Ground-state bootstrap of a loop of three Josephson junctions

Superconducting islands 1 and 2 and the ground, 0, are joined by the junctions 1–0 (area 0.5), 1–2 (area 2, flux phase π/2) and 2–0 (area 2, two pairs at a time). A junction of the default area, 1, has capacitance C and Josephson energy 6, in units of e²/2C. A further capacitance 2C joins 1–2. H = 4nᵀc⁻¹n + V, where c is the capacitance matrix in units of C, nⱼ = −i ∂/∂φⱼ counts Cooper pairs, with no cut-off, and
  V = −3 cos φ₁ + 12 sin(φ₁ − φ₂) − 12 cos 2φ₂.
Bound the ground energy E₀ on both sides.

Bounds are rounded outwards (lower ones down, upper ones up). Gaps and growth factors come from the printed numbers.

Here c = [4.5, −4; −4, 6], so the charging energy is (24n₁² + 32n₁n₂ + 18n₂²)/11. The ground state is invariant under (φ₁, φ₂) → (−φ₁, −φ₂ + π). For an angle θ, write i[H, θ] = 2κm with [θ, m] = i, and V′ = i[m, V]. The stationarity of m sin tθ is the recursion 2κt⟨m cos tθ m⟩ = ⟨V′ sin tθ⟩ − ½κt³⟨cos tθ⟩. For instance, at t = 1:
  θ = φ₁: κ = 24/11, m = (3n₁ + 2n₂)/3, V′ = 3 sin φ₁ + 4 cos(φ₁ − φ₂) + 16 sin 2φ₂
    ⟨m cos θ m⟩ = (33 − 24⟨cos φ₁⟩ + 44⟨sin φ₂⟩ − 33⟨cos 2φ₁⟩ + 44⟨sin(2φ₁ − φ₂)⟩ − 176⟨cos(φ₁ + 2φ₂)⟩ + 176⟨cos(φ₁ − 2φ₂)⟩)/96
  θ = φ₁ − φ₂: κ = 10/11, m = 0.8n₁ − 0.2n₂, V′ = 2.4 sin φ₁ + 12 cos(φ₁ − φ₂) − 4.8 sin 2φ₂
    ⟨m cos θ m⟩ = 0.66⟨cos φ₂⟩ + 1.32⟨cos(φ₁ + φ₂)⟩ − 0.25⟨cos(φ₁ − φ₂)⟩ − 0.66⟨cos(2φ₁ − φ₂)⟩ + 3.3⟨sin(2φ₁ − 2φ₂)⟩ − 1.32⟨cos(φ₁ − 3φ₂)⟩
  θ = 2φ₂: κ = 72/11, m = (8n₁ + 9n₂)/18, V′ = (4 sin φ₁ − 2 cos(φ₁ − φ₂) + 36 sin 2φ₂)/3
    ⟨m cos θ m⟩ = (198 − 11⟨sin(φ₁ + φ₂)⟩ − 108⟨cos 2φ₂⟩ − 22⟨cos(φ₁ + 2φ₂)⟩ + 22⟨cos(φ₁ − 2φ₂)⟩ + 11⟨sin(φ₁ − 3φ₂)⟩ − 198⟨cos 4φ₂⟩)/432

For a real periodic F, H is the local energy ε = (H exp F)/exp F plus a positive form in the operators ∂ⱼ − ∂ⱼF. Take
  F = 0.2 cos φ₁ − 1.9 sin(φ₁ − φ₂) + 0.8 cos 2φ₂
  ∂₁F = −0.2 sin φ₁ − 1.9 cos(φ₁ − φ₂)
  ∂₂F = 1.9 cos(φ₁ − φ₂) − 1.6 sin 2φ₂
  ε = (−4157 − 2820 cos φ₁ − 304 sin φ₂ + 48 cos 2φ₁ + 608 sin(φ₁ + φ₂) + 11300 sin(φ₁ − φ₂) − 7440 cos 2φ₂ − 304 sin(2φ₁ − φ₂) + 512 cos(φ₁ + 2φ₂) − 512 cos(φ₁ − 2φ₂) − 1805 cos(2φ₁ − 2φ₂) − 608 sin(φ₁ − 3φ₂) + 2304 cos 4φ₂)/1100
A sum of squares proves ε ≥ −17.9, so E₀ ≥ −17.9. With more harmonics,
  F = 0.29 cos φ₁ − 0.07 sin(φ₁ + φ₂) − 2.98 sin(φ₁ − φ₂) + 1.01 cos 2φ₂ + 0.23 cos(2φ₁ − 2φ₂) + 0.02 sin(φ₁ − 3φ₂) − 0.05 cos 4φ₂
  ε = (−837521 − 260400 cos φ₁ − 61016 sin φ₂ − 21008 cos 2φ₁ + 71400 sin(φ₁ + φ₂) + 917644 sin(φ₁ − φ₂) − 524252 cos 2φ₂ − 8120 sin(2φ₁ + φ₂) − 69136 sin(2φ₁ − φ₂) + 93728 cos(φ₁ + 2φ₂) − 104400 cos(φ₁ − 2φ₂) − 1392 sin 3φ₂ − 1932 sin(3φ₁ − φ₂) + 27 cos(2φ₁ + 2φ₂) − 352888 cos(2φ₁ − 2φ₂) − 59996 sin(φ₁ + 3φ₂) − 109084 sin(φ₁ − 3φ₂) + 222368 cos 4φ₂ + 10672 cos(3φ₁ − 2φ₂) − 1392 sin(2φ₁ − 3φ₂) − 9280 cos(φ₁ + 4φ₂) + 9280 cos(φ₁ − 4φ₂) − 137080 sin(3φ₁ − 3φ₂) + 26928 cos(2φ₁ − 4φ₂) + 4760 sin(φ₁ + 5φ₂) + 27272 sin(φ₁ − 5φ₂) − 72720 cos 6φ₂ + 10580 cos(4φ₁ − 4φ₂) + 1288 sin(3φ₁ − 5φ₂) − 2020 cos(2φ₁ − 6φ₂) − 1520 sin(φ₁ − 7φ₂) + 3600 cos 8φ₂)/110000
Now ε ≥ −17.06, so E₀ ≥ −17.06.

At level L, an operator O combines products of up to L of V's exponentials, and of up to L − 1 with one nⱼ. Every state has ⟨O†O⟩ ≥ 0, and the ground state is stationary and has ⟨O†[H, O]⟩ ≥ 0 too. The least and greatest ⟨H⟩ that they allow bound E₀, by exactly checked semidefinite duals. The gap is from the lower bound to the best trial energy, relative to the zero-point energy, E₀ − min V ≈ 8.13.

L | operators | lower, from ⟨O†O⟩ alone | lower | upper | gap | seconds
1 | 9 | −19.31 | −19.15 | none | 0.35 | 0.05
2 | 39 | −16.402 | −16.338 | −15.01 | 0.0015 | 0.5
3 | 103 | −16.342 | −16.325523 | −16.17 | 1.1×10⁻⁵ | 15

Trial states give E₀ ≤ −14.41 (a product state) and E₀ ≤ −16.325435 (all |nⱼ| ≤ 15). With constraints left out at level 2:

restriction | lower | distance from the best trial energy grows by
no exponential multiplies an nⱼ | −16.50 | ×14
only multiples of one term's angle | −16.366 | ×3.2
⟨O†[H, O]⟩ ≥ 0 only at level 1, stationarity kept | −16.400 | ×5.9
no new operator uses φ₁ | −16.383 | ×4.6
no new operator uses 2φ₂ | −16.64 | ×25

The constraints bound other means too. The last two columns are uncertified.

mean of | certified at level 2, with ⟨H⟩ ≤ the trial energy | an optimum of ⟨O†O⟩ ≥ 0 at level 1 | product state
cos φ₁ | [0.243, 0.260] | 0.86 | 0.27
sin(φ₁ − φ₂) | [−0.8825, −0.8805] | −0.91 | −0.77
cos 2φ₂ | [0.718, 0.736] | 0.75 | 0.76
n₁² | [1.254, 1.268] | 1.24 | 0.76
n₁n₂ | [−1.144, −1.129] | −1.08 | 0 within 10⁻⁴
n₂² | [2.57, 2.69] | 2.23 | 1.86

The harmonic approximation min V + ½Σω, with min V ≈ −24.456 and ω ≈ 4.72, 12.60, gives −15.796, which is provably too high.